A sum of squares for the Ising model in a tilted field on an infinite chain of period two

Each site has a spin ½ with Pauli matrices X, Y, Z, and a string is a product of these. H is the sum of h over all shifts of the site numbers by multiples of 2. Enclose the ground-state energy per cell, e₀, for
  (a) h = 4Z₁Z₂ + 3Z₂Z₃ − 2X₁ − X₂ − 2Z₁ − Z₂
  (b) h = 4Z₁Z₂ + Z₂Z₃ − 4X₁ − X₂ − 2Z₁ − Z₂
  (c) h = 2Z₁Z₂ − 3Z₂Z₃ − 2X₁ − 5X₂ − Z₁ − 2Z₂

Bounds are rounded outwards (lower ones down, upper ones up). Unless stated otherwise, percentages come from the rounded numbers as printed.

(a) Giving each term its own lowest eigenvalue, e₀ ≥ −13. The aim is to write the energy as a constant plus squares A†A, whose means cannot be negative. H is unchanged by shifts. Average the ground state over them, and write ≃ between operators that then have equal means. In A†A, two strings with real coefficients leave a cross term only if they commute, and a relative factor i reverses that. Take
  A₁ = 12 + 10Z₃Z₄ − 5X₃ − 2X₄ + 3iZ₂Y₃
    A₁†A₁ = 282 + 240Z₃Z₄ − 120X₃ − 48X₄ + 60Z₂X₃Z₄ + 20X₃X₄ + 30Z₂Z₃ ≃ 282 + 240Z₁Z₂ − 120X₁ − 48X₂ + 60Z₂X₃Z₄ + 20X₁X₂ + 30Z₂Z₃
  A₂ = 6 + 10Z₂Z₃ − X₂ − 5Z₂ − 3iY₄ − 3iY₃Z₄ + 3iZ₃Y₄
    A₂†A₂ = 189 + 120Z₂Z₃ − 12X₂ − 60Z₂ − 118Z₃ − 60Z₂X₃Z₄ − 18X₃X₄ ≃ 189 + 120Z₂Z₃ − 12X₂ − 60Z₂ − 118Z₁ − 60Z₂X₃Z₄ − 18X₁X₂
Let W = A₁†A₁ + A₂†A₂, and compare it with the energy term by term:
operator | coefficient in W | in 60h
Z₁Z₂ | 240 | 240
Z₂Z₃ | 30 + 120 = 150 | 180
X₁ | −120 | −120
X₂ | −48 − 12 = −60 | −60
Z₁ | −118 | −120
Z₂ | −60 | −60
Z₂X₃Z₄ | 60 − 60 = 0 | 0
X₁X₂ | 20 − 18 = 2 | 0
1 | 282 + 189 = 471 | 0
So 60h ≃ W − 471 + 30Z₂Z₃ − 2Z₁ − 2X₁X₂. As ⟨W⟩ ≥ 0 and no string's mean exceeds 1 in size, e₀ ≥ (−471 − 30 − 2 − 2)/60 = −101/12 ≥ −8.4167.

For an upper bound, start from the state with Z₁ = X₂ = 1, repeated every two sites. With c = cos θ and s = sin θ, U = exp(iθG/2) has U†PU = cP + i·sPG if P anticommutes with G. Apply U, with all its repeats, in turn for
  G = Y₂, c₁ = 3/5, s₁ = −4/5
  G = Z₁Y₂, c₂ = 15/17, s₂ = −8/17
  G = Y₁, c₃ = 40/41, s₃ = −9/41
Only products of the fixed strings have nonzero means in the starting state, so ⟨Z₁Z₂⟩ = ⟨Z₂Z₃⟩ = s₁c₂c₃ + c₁s₂c₃ = −672/697, ⟨X₁⟩ = −s₃ = 9/41, ⟨X₂⟩ = c₁c₂ − s₁s₂ = 13/85, ⟨Z₁⟩ = c₃ = 40/41, ⟨Z₂⟩ = s₁c₂ + c₁s₂ = −84/85. This gives ⟨h⟩ = 4·(−672/697) + 3·(−672/697) − 2·(9/41) − 13/85 − 2·(40/41) + 84/85 ≤ −8.3038.

Hence −8.4167 ≤ e₀ ≤ −8.3038, a gap of 1.4% of the trial energy's depth below the spectrum's mean (at 0). A ring of 12 sites gives −8.307 (uncertified). Of the unrounded lower bound's slack in that ring, in shares rounded to add up, the squares in turn hold 21%, 32%, and the leftover terms 47%.

(b) Term by term, e₀ ≥ −13. Average as before. Take
  A₁ = 8 + 6Z₁Z₂ − 4X₁ − 2X₂ − Z₁
    A₁² = 121 + 96Z₁Z₂ − 64X₁ − 32X₂ − 16Z₁ − 12Z₂ + 16X₁X₂ + 4Z₁X₂
  A₂ = 4 − 8X₃ + 2X₄ − 4iY₃ + 3iZ₂Y₃
    A₂†A₂ = 109 − 64X₃ + 16X₄ − 32X₃X₄ − 64Z₃ + 48Z₂Z₃ − 24Z₂ ≃ 109 − 64X₁ + 16X₂ − 32X₁X₂ − 64Z₁ + 48Z₂Z₃ − 24Z₂
Let W = 2A₁² + A₂†A₂:
operator | in W | in 48h
Z₁Z₂ | 2·96 = 192 | 192
Z₂Z₃ | 48 | 48
X₁ | 2·(−64) − 64 = −192 | −192
X₂ | 2·(−32) + 16 = −48 | −48
Z₁ | 2·(−16) − 64 = −96 | −96
Z₂ | 2·(−12) − 24 = −48 | −48
X₁X₂ | 2·16 − 32 = 0 | 0
Z₁X₂ | 2·4 = 8 | 0
1 | 2·121 + 109 = 351 | 0
So 48h ≃ W − 351 − 8Z₁X₂. Thus e₀ ≥ (−351 − 8)/48 = −359/48 ≥ −7.4792.

For an upper bound, take the state (unnormalized, with Z = 1 on ↑), repeated every two sites:
  |↑↑⟩ + 7|↑↓⟩ + |↓↑⟩ + 2|↓↓⟩ on sites 1 and 2, with ⟨X₁⟩ = 6/11, ⟨Z₁⟩ = 9/11, ⟨X₂⟩ = 18/55, ⟨Z₂⟩ = −51/55, ⟨Z₁Z₂⟩ = −9/11
A term's mean is the product of its parts' means in the blocks. This gives ⟨h⟩ = 4·(−9/11) + (−51/55)·(9/11) − 4·(6/11) − 18/55 − 2·(9/11) + 51/55 = −4386/605 ≤ −7.2495.

Hence −7.4792 ≤ e₀ ≤ −7.2495, a gap of 3.2% of the trial energy's depth below the spectrum's mean (at 0). A ring of 12 sites gives −7.265. The squares hold 18%, 23%, and the leftover terms 59%.

(c) Term by term, e₀ ≥ −15. Average as before. Take
  A₁ = 8 + 2Z₁Z₂ − 4Z₂Z₃ − 6X₂ − 2Z₂ + iZ₂Y₃
    A₁†A₁ = 125 + 32Z₁Z₂ − 64Z₂Z₃ − 96X₂ − 32Z₂ − 16Z₁Z₃ − 8Z₁ + 16Z₃ − 8X₃ − 12Y₂Y₃ ≃ 125 + 32Z₁Z₂ − 64Z₂Z₃ − 96X₂ − 32Z₂ − 16Z₁Z₃ + 8Z₁ − 8X₁ − 12Y₂Y₃
  A₂ = 3 + Z₃Z₄ − 4X₃ − 2Z₃ − iY₂Z₃ + 2Z₃Z₅
    A₂†A₂ = 35 + 6Z₃Z₄ − 24X₃ − 12Z₃ + 12Z₃Z₅ − 4Z₄ + 4Z₄Z₅ + 8Y₂Y₃ − 8Z₅ ≃ 35 + 6Z₁Z₂ − 24X₁ − 20Z₁ + 12Z₁Z₃ − 4Z₂ + 4Z₂Z₃ + 8Y₂Y₃
Let W = 3A₁†A₁ + 4A₂†A₂:
operator | in W | in 60h
Z₁Z₂ | 3·32 + 4·6 = 120 | 120
Z₂Z₃ | 3·(−64) + 4·4 = −176 | −180
X₁ | 3·(−8) + 4·(−24) = −120 | −120
X₂ | 3·(−96) = −288 | −300
Z₁ | 3·8 + 4·(−20) = −56 | −60
Z₂ | 3·(−32) + 4·(−4) = −112 | −120
Z₁Z₃ | 3·(−16) + 4·12 = 0 | 0
Y₂Y₃ | 3·(−12) + 4·8 = −4 | 0
1 | 3·125 + 4·35 = 515 | 0
So 60h ≃ W − 515 − 4Z₂Z₃ − 12X₂ − 4Z₁ − 8Z₂ + 4Y₂Y₃. Thus e₀ ≥ (−515 − 4 − 12 − 4 − 8 − 4)/60 = −547/60 ≥ −9.1167.

For an upper bound, take the state, repeated every two sites:
  2|↑↑⟩ + |↑↓⟩ + |↓↑⟩ + |↓↓⟩ on sites 2 and 3, with ⟨X₂⟩ = ⟨X₃⟩ = 6/7, ⟨Z₂⟩ = ⟨Z₃⟩ = ⟨Z₂Z₃⟩ = 3/7
This gives ⟨h⟩ = 2·(3/7)·(3/7) − 3·(3/7) − 2·(6/7) − 5·(6/7) − 3/7 − 2·(3/7) = −402/49 ≤ −8.2040.

Hence −9.1167 ≤ e₀ ≤ −8.2040, a gap of 11% of the trial energy's depth below the spectrum's mean (at 0). A ring of 12 sites gives −8.438. The squares hold 12%, 52%, and the leftover terms 36%.